NH₃⁹⁺ as a T: a lower bound from the local energy of a combination of Slater functions

An electron moves around these fixed nuclei, with positions (x, y, z) in bohr:
  1: charge 7 at (−0.001, 0, 0)
  2: charge 1 at (0.179, 0, 0)
  3: charge 1 at (−0.001, 0.18, 0)
  4: charge 1 at (−0.001, −0.18, 0)
E is the ground-state energy. In atomic units, without the constant repulsion between the nuclei, H = −∇²/2 + V, where V is the sum over the nuclei of −(charge)/(distance from the nucleus). Write Δ for ∇².
A variational calculation with many Gaussians gives E ≈ −38.657 (computed). The task is to prove a lower bound without a basis set.

Terms that are alike share a coefficient, and are written as sums:
  Σ is over all the nuclei
  Σ_A is over nucleus 1
  Σ_B is over nucleus 2
  Σ_C is over nuclei 3 and 4
  Σ_K is over the pair (1, 2), 0.18 apart
  Σ_L is over the pairs (1, 3) and (1, 4), 0.18 apart
  Σ_M is over the pairs (2, 3) and (2, 4), 0.25 apart
Inside a sum, a is the electron's distance from the first nucleus and b from the second. So |∇a| = 1 and Δa = 2/a, and c = ∇a·∇b is the cosine of the angle between the directions to the two nuclei. Also r² = x² + y² + z².

For a positive function P, which may have cusps but no kink across a surface, the local energy of φ = P is
  W = Hφ/φ = V − ΔP/(2P).
For any state ψ, integration by parts gives ⟨ψ|H − W|ψ⟩ = ∫|∇ψ − ψ∇φ/φ|²/2 ≥ 0, so E ≥ inf W (Barta's inequality). If P is a linear combination of fixed functions, W ≥ a given bound is one linear constraint on the coefficients for each point, so the best bound comes from linear programs, and needs no integrals. Only a few constraints are active. Adding a multiple of f to P changes W at the rate ((V − W)f − Δf/2)/P. The sum of these rates, weighted by the active constraints' Lagrange multipliers, is the rate at which the best bound starts to change, so it gives the coefficient's sign. The exception is an f that outgrows P far away, as a negative coefficient would then make P negative. Limits are for ε → 0⁺. Where W diverges, the constraint is that its leading coefficient is not negative, and the rates are those of that coefficient. The rates use the printed coefficients. Multipliers and optimized values are only computed. The multipliers add up to 1, apart from those where W diverges, and negligible ones are left out. “Proved” means that P > 0 and W ≥ the bound were verified for all configurations by interval arithmetic on boxes, with 1/r as a coordinate far away, and with each pole bounded through its coefficient. Proved bounds are rounded down, and the gaps and their percentages come from the bounds and E as printed.

Far away, W tends to −k²/2 if P falls off as exp(−kr), so the bound can only approach E if k ≤ √(−2E) ≈ 8.79. Start with equal orbitals on all the nuclei, P = Σ(exp(−7.7a)). At a nucleus, W has a pole with coefficient 7.7/P minus the charge. For one nucleus of each kind:
  nucleus 1: P ≈ 1.750, coefficient −2.600
  nucleus 2: P ≈ 1.532, coefficient 4.026
  nucleus 3: P ≈ 1.453, coefficient 4.299
A negative pole leaves W unbounded below, so this gives no bound.

Each new term comes from a scan of simple ones, with exponents and constants sized from the variational calculation. Every candidate in turn is added, with all the coefficients roughly optimized, and is set aside if that fails or makes them very large. One of the rest is picked by how close its bound comes to the computed E, with a penalty for a long formula. The other candidates shown are sampled afterwards, favouring those that gain, but leaving out any that beat it or nearly tie. Pairs of the candidates shown are tried too, though some may be skipped. A pair is kept only if it looks clearly better than those tried that include the term picked and have no tiny coefficient. The search also tries dropping a term that it added earlier. These tries are reported only when they are adopted.

Round 1. About 120 candidates are tried for a term βf, including these:
  f = Σ_A(exp(−7.7a)/(0.5 + a)), Δf = Σ_A((−15.4/(a(0.5 + a)) + 59.29/(0.5 + a) − 2/(a(0.5 + a)²) + 15.4/(0.5 + a)² + 2/(0.5 + a)³) exp(−7.7a)).
  f = Σ_C(a² exp(−20a)), Δf = Σ_C((6 − 120a + 400a²) exp(−20a)).
  f = Σ_K((a² − b²) exp(−15a)), Δf = Σ_K((−90a + 30b²/a + 225a² − 225b² + 60bc) exp(−15a)).
  f = Σ_L(exp(−7.7a − 3.85b)), Δf = Σ_L((−15.4/a − 7.7/b + 14.8225(5 + 4c)) exp(−7.7a − 3.85b)).
  f = Σ_C(a² exp(−15a)), Δf = Σ_C((6 − 90a + 225a²) exp(−15a)).
  f = Σ_L((a + b)² exp(−3.85a − 3.85b)), Δf = Σ_L((4(a + b)/a − 7.7(a + b)²/a + 4(a + b)/b − 7.7(a + b)²/b + 4(1 + c) − 30.8(1 + c)(a + b) + 29.645(1 + c)(a + b)²) exp(−3.85a − 3.85b)). It outgrows P far away, so β ≥ 0.
  f = Σ_B(a² exp(−15a)), Δf = Σ_B((6 − 90a + 225a²) exp(−15a)).
With all the coefficients optimized again:
  f | best β | bound
  Σ_A(exp(−7.7a)/(0.5 + a)) | 5.2 | −46
  Σ_C(a² exp(−20a)) | −370 | −470
  Σ_K((a² − b²) exp(−15a)) | −27 | −127
  Σ_L(exp(−7.7a − 3.85b)) | 6.5 | −49
  Σ_C(a² exp(−15a)) | no bound
  Σ_L((a + b)² exp(−3.85a − 3.85b)) | no bound
  Σ_B(a² exp(−15a)) | no bound
Keep Σ_A(exp(−7.7a)/(0.5 + a)), so that P = Σ(exp(−7.7a)) + β Σ_A(exp(−7.7a)/(0.5 + a)).
With β = 5, E ≥ −46 is proved, which leaves a gap of 7.3 to the computed E.
At the optimum, the active constraint is:
  (1) (0.1, 0.08, 0), 0.11 from nucleus 2: multiplier 1

Round 2. About 120 candidates are tried for a term γf, including these:
  f = Σ_M(a² exp(−7.7b)), Δf = Σ_M((6 − 15.4a²/b + 59.29a² − 30.8ac) exp(−7.7b)). It outgrows P far away, so γ ≥ 0.
  f = Σ_M((a − b)² exp(−3.85a − 3.85b)), Δf = Σ_M((4(a − b)/a − 7.7(a − b)²/a − 4(a − b)/b − 7.7(a − b)²/b + 4(1 − c) + 29.645(1 + c)(a − b)²) exp(−3.85a − 3.85b)).
  f = Σ_A(a² exp(−20a)), Δf = Σ_A((6 − 120a + 400a²) exp(−20a)).
  f = Σ_M((b² − a²) exp(−15b)), Δf = Σ_M((30a²/b − 90b − 225a² + 60ac + 225b²) exp(−15b)).
  f = x exp(−15√(0.03 + r²)), Δf = (225r²x/(0.03 + r²) + 15r²x/((0.03 + r²)√(0.03 + r²)) − 75x/√(0.03 + r²)) exp(−15√(0.03 + r²)).
  f = r² exp(−7.7√(0.03 + r²)), Δf = (6 + 59.29r⁴/(0.03 + r²) + 7.7r⁴/((0.03 + r²)√(0.03 + r²)) − 53.9r²/√(0.03 + r²)) exp(−7.7√(0.03 + r²)). It outgrows P far away, so γ ≥ 0.
  f = Σ_M((a + b)² exp(−3.85a − 3.85b)), Δf = Σ_M((4(a + b)/a − 7.7(a + b)²/a + 4(a + b)/b − 7.7(a + b)²/b + 4(1 + c) − 30.8(1 + c)(a + b) + 29.645(1 + c)(a + b)²) exp(−3.85a − 3.85b)). It outgrows P far away, so γ ≥ 0.
With all the coefficients optimized again:
  f | rate at (1) | best γ | bound
  Σ_M(a² exp(−7.7b)) | −0.46 | no gain (meaning under about 1% of what is left to gain)
  Σ_M((a − b)² exp(−3.85a − 3.85b)) | −0.32 | −10 | −44.2
  Σ_A(a² exp(−20a)) | 0.017 | 200 | −42.7
  Σ_M((b² − a²) exp(−15b)) | 0.21 | 4.8 | −45.1
  x exp(−15√(0.03 + r²)) | 0.089 | 20 | −44.5
  r² exp(−7.7√(0.03 + r²)) | −0.076 | no gain
  Σ_M((a + b)² exp(−3.85a − 3.85b)) | −0.76 | no gain
Keep Σ_A(a² exp(−20a)), so that P = Σ(exp(−7.7a)) + β Σ_A(exp(−7.7a)/(0.5 + a)) + γ Σ_A(a² exp(−20a)).
With γ = 200 and β = 4.3, E ≥ −42.7 is proved, which leaves a gap of 4.0.
At the optimum, the active constraints are:
  (1) (0.07, 0, 0.25), 0.26 from nucleus 1: multiplier 0.8
  (2) (0.09, 0, 0), 0.089 from nucleus 2: multiplier 0.2

Round 3. So far k = 7.7. Try other values in P = Σ(exp(−ka)) + β Σ_A(exp(−ka)/(0.5 + a)) + γ Σ_A(a² exp(−20a)), optimizing the coefficients for each:
  k = 6.3: −46.1
  k = 7: −43.2
  k = 7.6: −42.4
  k = 7.7: −42.7
  k = 8.2: −44.5
  k = 8.7: −46.7
Keep k = 7.6, so that P = Σ(exp(−7.6a)) + β Σ_A(exp(−7.6a)/(0.5 + a)) + γ Σ_A(a² exp(−20a)).
With γ = 240 and β = 5, E ≥ −42.5 is proved, which leaves a gap of 3.8.
At the optimum, the active constraints are:
  (1) (0.08, 0, 0.25), 0.26 from nucleus 1: multiplier 0.78
  (2) (0.09, 0, 0), 0.089 from nucleus 2: multiplier 0.22

Round 4. About 120 candidates are tried for a term δf, including these:
  f = Σ_K(exp(−6.08a − 1.52b)), Δf = Σ_K((−12.16/a − 3.04/b + 2.3104(17 + 8c)) exp(−6.08a − 1.52b)).
  f = Σ_L((b − a) exp(−7.6b)), Δf = Σ_L((−2/a + 2/b − 15.2(b − a)/b + 15.2(c − 1) + 57.76(b − a)) exp(−7.6b)).
  f = Σ_A(exp(−7.6a)/(0.2 + a)), Δf = Σ_A((−15.2/(a(0.2 + a)) + 57.76/(0.2 + a) − 2/(a(0.2 + a)²) + 15.2/(0.2 + a)² + 2/(0.2 + a)³) exp(−7.6a)).
  f = Σ_B(exp(−20a)), Δf = Σ_B((400 − 40/a) exp(−20a)).
  f = Σ_M(exp(−1.52a − 6.08b)), Δf = Σ_M((−3.04/a − 12.16/b + 2.3104(17 + 8c)) exp(−1.52a − 6.08b)).
With all the coefficients optimized again:
  f | rates at (1), (2) | weighted sum | best δ | bound
  Σ_K(exp(−6.08a − 1.52b)) | 0.74, 1.5 | 0.91 | 2.9 | −41.1
  Σ_L((b − a) exp(−7.6b)) | 0.26, 0.36 | 0.28 | 1.9 | −41.8
  Σ_A(exp(−7.6a)/(0.2 + a)) | −1.5, −0.38 | −1.3 | −1.1 | −41.5
  Σ_B(exp(−20a)) | −0.39, −0.87 | −0.50 | −0.22 | −42.3
  Σ_M(exp(−1.52a − 6.08b)) | 0.675, −2.05 | 0.076 | no gain
Keep Σ_K(exp(−6.08a − 1.52b)), so that P = Σ(exp(−7.6a)) + β Σ_A(exp(−7.6a)/(0.5 + a)) + γ Σ_A(a² exp(−20a)) + δ Σ_K(exp(−6.08a − 1.52b)).
With δ = 3, γ = 320 and β = 5.6, E ≥ −41.2 is proved, which leaves a gap of 2.5.
At the optimum, the active constraints are:
  (1) (−0.16, 0, 0.23), 0.28 from nucleus 1: multiplier 0.53
  (2) (0.01, 0.11, 0), 0.071 from nucleus 3: multiplier 0.37
  (3) (0.01, 0.05, 0), 0.051 from nucleus 1: multiplier 0.1

Round 5. About 120 candidates are tried for a term ηf, including these:
  f = Σ_L(exp(−7.6a)/(0.5 + b)), Δf = Σ_L((−15.2/(a(0.5 + b)) + 57.76/(0.5 + b) − 2/(b(0.5 + b)²) + 15.2c/(0.5 + b)² + 2/(0.5 + b)³) exp(−7.6a)).
  f = Σ_M(ab exp(−10a − 10b)), Δf = Σ_M((2a/b + 2b/a − 20a(2 + c) − 20b(2 + c) + 2c + 200ab(1 + c)) exp(−10a − 10b)).
  f = Σ_L(exp(−3.8a − 3.8b)), Δf = Σ_L((−7.6/a − 7.6/b + 28.88(1 + c)) exp(−3.8a − 3.8b)).
  f = Σ_M(exp(−3.8a − 3.8b)/(a + b)), Δf = Σ_M((−7.6/(a(a + b)) − 7.6/(b(a + b)) + 28.88(1 + c)/(a + b) − 2/(a(a + b)²) − 2/(b(a + b)²) + 15.2(1 + c)/(a + b)² + 4(1 + c)/(a + b)³) exp(−3.8a − 3.8b)).
With all the coefficients optimized again:
  f | rates at (1), (2), (3) | weighted sum | best η | bound
  Σ_L(exp(−7.6a)/(0.5 + b)) | 0.077, 2.3, 2.8 | 1.2 | 7.9 | −39.93
  Σ_M(ab exp(−10a − 10b)) | −0.0041, −0.0020, −0.0082 | −0.0037 | −20 | −41.06
  Σ_L(exp(−3.8a − 3.8b)) | 0.75, 2.3, −2.2 | 1.0 | 6.0 | −39.80
  Σ_M(exp(−3.8a − 3.8b)/(a + b)) | −1.5, 12, −11 | 2.5 | 0.086 | −41.04
Keep Σ_L(exp(−3.8a − 3.8b)), so that P = Σ(exp(−7.6a)) + β Σ_A(exp(−7.6a)/(0.5 + a)) + γ Σ_A(a² exp(−20a)) + δ Σ_K(exp(−6.08a − 1.52b)) + η Σ_L(exp(−3.8a − 3.8b)).
With η = 6, δ = 18.7, γ = 540 and β = 16.7, E ≥ −39.81 is proved, which leaves a gap of 1.2.
At the optimum, the active constraints are:
  (1) (0.12, 0.14, 0), 0.13 from nucleus 3: multiplier 0.59
  (2) (−0.06, 0, 0), 0.059 from nucleus 1: multiplier 0.25
  (3) (0.18, 0.08, 0), 0.080 from nucleus 2: multiplier 0.08
  (4) (0.03, 0.12, 0), 0.068 from nucleus 3: multiplier 0.08

Round 6. About 110 candidates are tried for a term ζf, including these:
  f = Σ_L(a exp(−7.6b)), Δf = Σ_L((2/a − 15.2a/b + 57.76a − 15.2c) exp(−7.6b)). It outgrows P far away, so ζ ≥ 0.
  f = Σ_K((a² − b²) exp(−20a)), Δf = Σ_K((−120a + 40b²/a + 400a² − 400b² + 80bc) exp(−20a)).
  f = Σ_M(exp(−7.6a − 3.8b)), Δf = Σ_M((−15.2/a − 7.6/b + 14.44(5 + 4c)) exp(−7.6a − 3.8b)).
  f = Σ_K((b − a) exp(−7.6b)), Δf = Σ_K((−2/a + 2/b − 15.2(b − a)/b + 15.2(c − 1) + 57.76(b − a)) exp(−7.6b)).
  f = x exp(−15√(0.1 + r²)), Δf = (225r²x/(0.1 + r²) + 15r²x/((0.1 + r²)√(0.1 + r²)) − 75x/√(0.1 + r²)) exp(−15√(0.1 + r²)).
  f = r² exp(−7.6√(0.03 + r²)), Δf = (6 + 57.76r⁴/(0.03 + r²) + 7.6r⁴/((0.03 + r²)√(0.03 + r²)) − 53.2r²/√(0.03 + r²)) exp(−7.6√(0.03 + r²)). It outgrows P far away, so ζ ≥ 0.
With all the coefficients optimized again:
  f | rates at (1), (2), (3), (4) | weighted sum | best ζ | bound
  Σ_L(a exp(−7.6b)) | −0.0027, −0.27, −0.049, −0.24 | −0.092 | no gain
  Σ_K((a² − b²) exp(−20a)) | 0.0058, −0.085, 0.0039, 0.013 | −0.016 | −11 | −39.72
  Σ_M(exp(−7.6a − 3.8b)) | 0.55, −0.40, 1.7, 0.23 | 0.38 | 2.0 | −39.59
  Σ_K((b − a) exp(−7.6b)) | 0.061, −0.017, −0.35, 0.054 | 0.0081 | no gain
  x exp(−15√(0.1 + r²)) | 0.0018, −0.00025, 0.0023, 0.00042 | 0.0012 | 44 | −39.75
  r² exp(−7.6√(0.03 + r²)) | −0.0073, −0.020, −0.0062, −0.017 | −0.011 | no gain
Keep Σ_M(exp(−7.6a − 3.8b)), so that P = Σ(exp(−7.6a)) + β Σ_A(exp(−7.6a)/(0.5 + a)) + γ Σ_A(a² exp(−20a)) + δ Σ_K(exp(−6.08a − 1.52b)) + η Σ_L(exp(−3.8a − 3.8b)) + ζ Σ_M(exp(−7.6a − 3.8b)).
With ζ = 2, η = 14, δ = 38, γ = 1100 and β = 35.3, E ≥ −39.61 is proved, which leaves a gap of 0.95.

In all, P = Σ(exp(−7.6a)) + 35.3 Σ_A(exp(−7.6a)/(0.5 + a)) + 1100 Σ_A(a² exp(−20a)) + 38 Σ_K(exp(−6.08a − 1.52b)) + 14 Σ_L(exp(−3.8a − 3.8b)) + 2 Σ_M(exp(−7.6a − 3.8b))
gives E ≥ −39.61. The gap is 2.5% of the binding energy, −E.